Stark shift of 1-penten-4-yne at 50 kV/cm

Treat 1-penten-4-yne (SMILES C#CCC=C), with the dihedral C–C–C–C near 125°, as a rigid rotor with principal axes a, b and c, ignoring nuclear spin and any torsion or inversion (whose tunnelling can average away a component of a real dipole). Its calculated dipole (B3LYP/def2-SVPD) is 0.46 D along the a axis, 0.33 D along the b axis and 0.09 D along the c axis. With no angular momentum about the field, a state is a function of the field's direction n = (x, y, z) in the frame (a, b, c). In GHz, with its rounded rotational constants, a coupling of 0.5034 per D·kV/cm and L = −i n×∇ on the unit sphere,

H = 19.27 L_x² + 2.535 L_y² + 2.415 L_z² − 11.6x − 8.3y − 2.3z.

Bound its lowest eigenvalue E, and how well 50 kV/cm orients the dipole. All claims are about this model, not about experiment.

Bounds, including derived ones and any figure marked "at least", are rounded outwards (lower ones down, upper ones up), and the field term's minimum is rounded down. Gaps and percentages come from the printed bounds.

The field term alone gives E ≥ −14.4479. To use the kinetic energy, take Barta's bound E ≥ min Hψ/ψ with ψ = exp(k·n). The linear part of this local energy is (4.95k_x − 11.6)x + (21.685k_y − 8.3)y + (21.805k_z − 2.3)z, and the rest is −19.27(n×k)_x² − 2.535(n×k)_y² − 2.415(n×k)_z². Cancelling the linear part, with k ≈ (2.34, 0.383, 0.105), proves E ≥ −17.0, worse than before. The better choice k = (1.1, 0.292, 0.081) has

Hψ/ψ ≈ −6.155x − 1.968y − 0.5338z − 0.2225x² + 1.5514xy + 0.4517xz − 3.0486y² + 0.9115yz − 4.7104z².

Add 4.831(x² + y² + z² − 1), which is zero, and complete the squares:

4.608(x + 0.1683y + 0.04901z − 0.6678)² + 1.652(y + 0.2529z − 0.2821)² + 0.003892(z + 0.4584)² − 7.0184.

Done in exact fractions, this gives E ≥ −7.019.

From above, k = (1.4, 0.33, 0.09) has |⟨n⟩| = coth 2|k| − 1/(2|k|) = 0.659354, with |k| = 1.44118, and energy (0.659354/1.44118)(2.475·1.4² + 10.8425·0.33² + 10.9025·0.09² − 11.6·1.4 − 8.3·0.33 − 2.3·0.09). Hence E ≤ −5.977.

For a convergent ladder, keep the spherical harmonics up to J, and within the rest replace the field term by its minimum, about −14.4479. That lowers H and leaves only shell J + 1 coupled; higher shells lie above 2.415(J + 2)(J + 3) − 14.4479. At J = 0 the coupled levels solve E = −11.6²/[3(−9.50 − E)] − 8.3²/[3(7.24 − E)] − 2.3²/[3(7.36 − E)], and the bound is the least of all these.

J | lower | Ritz (upper) | gap/|E| | time
0 | −14 | 0 | 232% | 4 ms
1 | −7.2 | −5.2 | 33% | 5 ms
2 | −6.042 | −5.986 | 0.93% | 6 ms
3 | −6.02265 | −6.02189 | 0.013% | 6 ms
4 | −6.0224942 | −6.0224892 | 8.3×10⁻⁵% | 7 ms
5 | −6.0224935 | −6.0224934 | 1.7×10⁻⁶% | 7 ms

So the exponentials miss E by 17% from below and 0.76% from above, and the ladder passes them at J = 2 and J = 2. Second-order perturbation theory, −(11.6²/4.95 + 8.3²/21.685 + 2.3²/21.805)/3 = −10.20, is too low by at least 4.1. Harmonic libration about the field, with quanta 8.368 and 15.65, gives half their sum less 14.4479, or −2.439, too high by at least 3.5. Taken alone, the dipole along a gives [−5.3326, −5.3325], the dipole along b gives [−1.0319, −1.0318] and the dipole along c gives [−0.080705, −0.080704]; their sum is too low by at least 0.42.

E is concave in the field, and its slope against the relative field is −√(11.6² + 8.3² + 2.3²)⟨cos⟩, for the angle between dipole and field. At 49.5 and 50.5 kV/cm it is at least −5.93436 and −6.11089, against at most −6.02249 midway. So (−5.93436 + 6.02249)/0.01 ≤ √(11.6² + 8.3² + 2.3²)⟨cos⟩ ≤ (−6.02249 + 6.11089)/0.01, and for 1-penten-4-yne ⟨cos⟩ lies in [0.6099, 0.6119]. The last Ritz state has ⟨n⟩ = (0.642, 0.155, 0.043), uncertified, for a dipole along (0.803, 0.574, 0.159). The next eigenvalue of this H, 4.95 above E without a field, lies in [5.369326, 5.369328] by the last row's matrices, which is 11.3918 to 11.3919 above it.

Gaps and ratios use the printed bounds unless stated. Intermediate decimals and uncertified values are each rounded from full precision, but the libration estimate uses the printed ones. The comparisons with E use the table's best bounds, which are tighter than the worked exponentials'.